Testing a trial state with one node for a sextic single well

(a) A particle on the line has H = −d²/dx² + V with V = x⁶ + x³ + x²/2 − 2x (ħ²/2m = 1). E₀ < E₁ < … are its levels. The state ψ = xφ with φ = e^(−x²) has as many nodes as the eigenfunction of E₁, and mean energy C. Prove or refute the claim E₁ ≤ C.
(b) As in (a), with V = x⁶ + x³ + x²/2 − 4x, ψ = (x − 1/3)φ and φ = e^(−3(x − 1/2)²/2).

Bounds are rounded outwards (lower ones down, upper ones up), and C is rounded towards E₁. Gaps and percentages come from the rounded numbers as printed.

(a) The variational principle covers the trial state only if it is orthogonal to the exact lowest state. Here ψ′/φ = 1 − 2x². Averaging over the normalized φ², x is Gaussian with mean 0 and variance 1/4, so ⟨x²⟩ = 1/4, ⟨x³⟩ = 0, ⟨x⁴⟩ = 3/16, ⟨x⁵⟩ = 0 and ⟨x⁸⟩ = 105/256. Then
  norm = ⟨x²⟩ = 1/4
  kinetic = ⟨4x⁴ − 4x² + 1⟩ = 3/4 − 1 + 1 = 3/4
  potential = ⟨x⁸ + x⁵ + x⁴/2 − 2x³⟩ = 105/256 + 3/32 = 129/256
so C = (3/4 + 129/256)/(1/4) = 321/64 > 5.015.

Let ξ = P exp(−∫W dx) have one node. States that vanish at ξ's node form a subspace of codimension one, on which Barta's argument works on each side, so E₁ ≥ inf U with U = Hξ/ξ = V + W′ − W² + (2WP′ − P″)/P. W is chosen to cancel the pole, and primes mean d/dx. Take P = x − 1/4 and W = 3x/2 − 3/8. Then
  2WP′ − P″ = 3x − 3/4 = 3(x − 1/4)
  V + W′ − W² = x⁶ + x³ − 7x²/4 − 7x/8 + 87/64
  U = x⁶ + x³ − 7x²/4 − 7x/8 + 279/64
  U − 16/5 = x⁶ + x³ − 7x²/4 − 7x/8 + 371/320 = (x + 1)²[x²(x − 1)² + 2(x − 3/4)²] + (1/8)(x − 1/2)² + 1/320 ≥ 0
so E₁ ≥ 16/5 = 3.2.

A second Ritz value is always an upper bound. Take φ = e^(−5x²/4) and the orthogonal χ = xφ. Matrix elements are taken as (g, Hh) = ∫(g′h′ + Vgh). Averaging over the normalized φ², x is Gaussian with mean 0 and variance 1/5, so ⟨x⟩ = 0, ⟨x²⟩ = 1/5, ⟨x³⟩ = 0, ⟨x⁴⟩ = 3/25, ⟨x⁵⟩ = 0, ⟨x⁶⟩ = 3/25, ⟨x⁷⟩ = 0 and ⟨x⁸⟩ = 21/125. Then
  (φ, Hφ) = ⟨x⁶ + x³ + 27x²/4 − 2x⟩ = 3/25 + 27/20 = 147/100
  (φ, Hχ) = ⟨x⁷ + x⁴ + 27x³/4 − 2x² − 5x/2⟩ = 3/25 − 2/5 = −7/25
  (χ, Hχ) = ⟨x⁸ + x⁵ + 27x⁴/4 − 2x³ − 5x² + 1⟩ = 21/125 + 81/100 − 1 + 1 = 489/500
  ‖χ‖² = ⟨x²⟩ = 1/5
The Ritz values solve (E − 147/100)(E − 489/100) = 49/125, so E₀ ≤ 159/50 − √((171/100)² + 49/125) < 1.359 and E₁ ≤ 159/50 + √((171/100)² + 49/125) < 5.002. That is less than C, so the claim is true here.

So 3.200 ≤ E₁ ≤ 5.002, a gap of 50% of the spacing E₁ − E₀ (3.61). Numerically (uncertified) E₁ ≈ 4.7695. On the same scale the lower bound misses it by 43%, and the upper by 6.4%.

(b) Here ψ′/φ = −3x² + 5x/2 + 1/2. Averaging over the normalized φ², x is Gaussian with mean 1/2 and variance 1/6, so ⟨x⟩ = 1/2, ⟨x²⟩ = 5/12, ⟨x³⟩ = 3/8, ⟨x⁴⟩ = 19/48, ⟨x⁵⟩ = 43/96, ⟨x⁶⟩ = 319/576, ⟨x⁷⟩ = 835/1152 and ⟨x⁸⟩ = 6971/6912. Then
  norm = ⟨x² − 2x/3 + 1/9⟩ = 5/12 − 1/3 + 1/9 = 7/36
  kinetic = ⟨9x⁴ − 15x³ + 13x²/4 + 5x/2 + 1/4⟩ = 57/16 − 45/8 + 65/48 + 5/4 + 1/4 = 19/24
  potential = ⟨x⁸ − 2x⁷/3 + x⁶/9 + x⁵ − x⁴/6 − 38x³/9 + 49x²/18 − 4x/9⟩ = 6971/6912 − 835/1728 + 319/5184 + 43/96 − 19/288 − 19/12 + 245/216 − 2/9 = 6169/20736
so C = (19/24 + 6169/20736)/(7/36) = 22585/4032 > 5.60.

Take P = x − 2/5 and W = x²/2 + 17x/10 − 19/25. Then
  2WP′ − P″ = x² + 17x/5 − 38/25 = (x + 19/5)(x − 2/5)
  V + W′ − W² = x⁶ − x⁴/4 − 7x³/10 − 163x²/100 − 52x/125 + 1403/1250
  U = x⁶ − x⁴/4 − 7x³/10 − 163x²/100 + 73x/125 + 6153/1250
  U − 19/5 = (x − 1)²[x²(x + 1)² + (7/4)(x + 4/5)² + 3/3950] + (196/1975)(x + 9/70)² ≥ 0
so E₁ ≥ 19/5 = 3.8.

Take φ = e^(−5(x − 1/4)²/4) and the orthogonal χ = (x − 1/4)φ. Averaging over the normalized φ², x is Gaussian with mean 1/4 and variance 1/5, so ⟨x⟩ = 1/4, ⟨x²⟩ = 21/80, ⟨x³⟩ = 53/320, ⟨x⁴⟩ = 1273/6400, ⟨x⁵⟩ = 933/5120, ⟨x⁶⟩ = 25033/102400, ⟨x⁷⟩ = 114601/409600 and ⟨x⁸⟩ = 3376701/8192000. Then
  (φ, Hφ) = ⟨x⁶ + x³ + 27x²/4 − 57x/8 + 25/64⟩ = 25033/102400 + 53/320 + 567/320 − 57/32 + 25/64 = 81033/102400
  (φ, Hχ) = ⟨x⁷ − x⁶/4 + x⁴ + 13x³/2 − 141x²/16 − 21x/64 + 135/256⟩ = 114601/409600 − 25033/409600 + 1273/6400 + 689/640 − 2961/1280 − 21/256 + 135/256 = −957/2560
  (χ, Hχ) = ⟨x⁸ − x⁷/2 + x⁶/16 + x⁵ + 25x⁴/4 − 167x³/16 − 5x²/8 + 119x/64 + 729/1024⟩ = 3376701/8192000 − 114601/819200 + 25033/1638400 + 933/5120 + 1273/1024 − 8851/5120 − 21/128 + 119/256 + 729/1024 = 510441/512000
  ‖χ‖² = ⟨x² − x/2 + 1/16⟩ = 21/80 − 1/8 + 1/16 = 1/5
The Ritz values solve (E − 81033/102400)(E − 510441/102400) = 915849/1310720, so E₀ ≤ 295737/102400 − √((13419/6400)² + 915849/1310720) < 0.64 and E₁ ≤ 295737/102400 + √((13419/6400)² + 915849/1310720) < 5.15. That is less than C, so the claim is true here.

So 3.80 ≤ E₁ ≤ 5.15, a gap of 31% of the spacing E₁ − E₀ (4.36). Numerically (uncertified) E₁ ≈ 4.852. On the same scale the lower bound misses it by 24%, and the upper by 6.8%.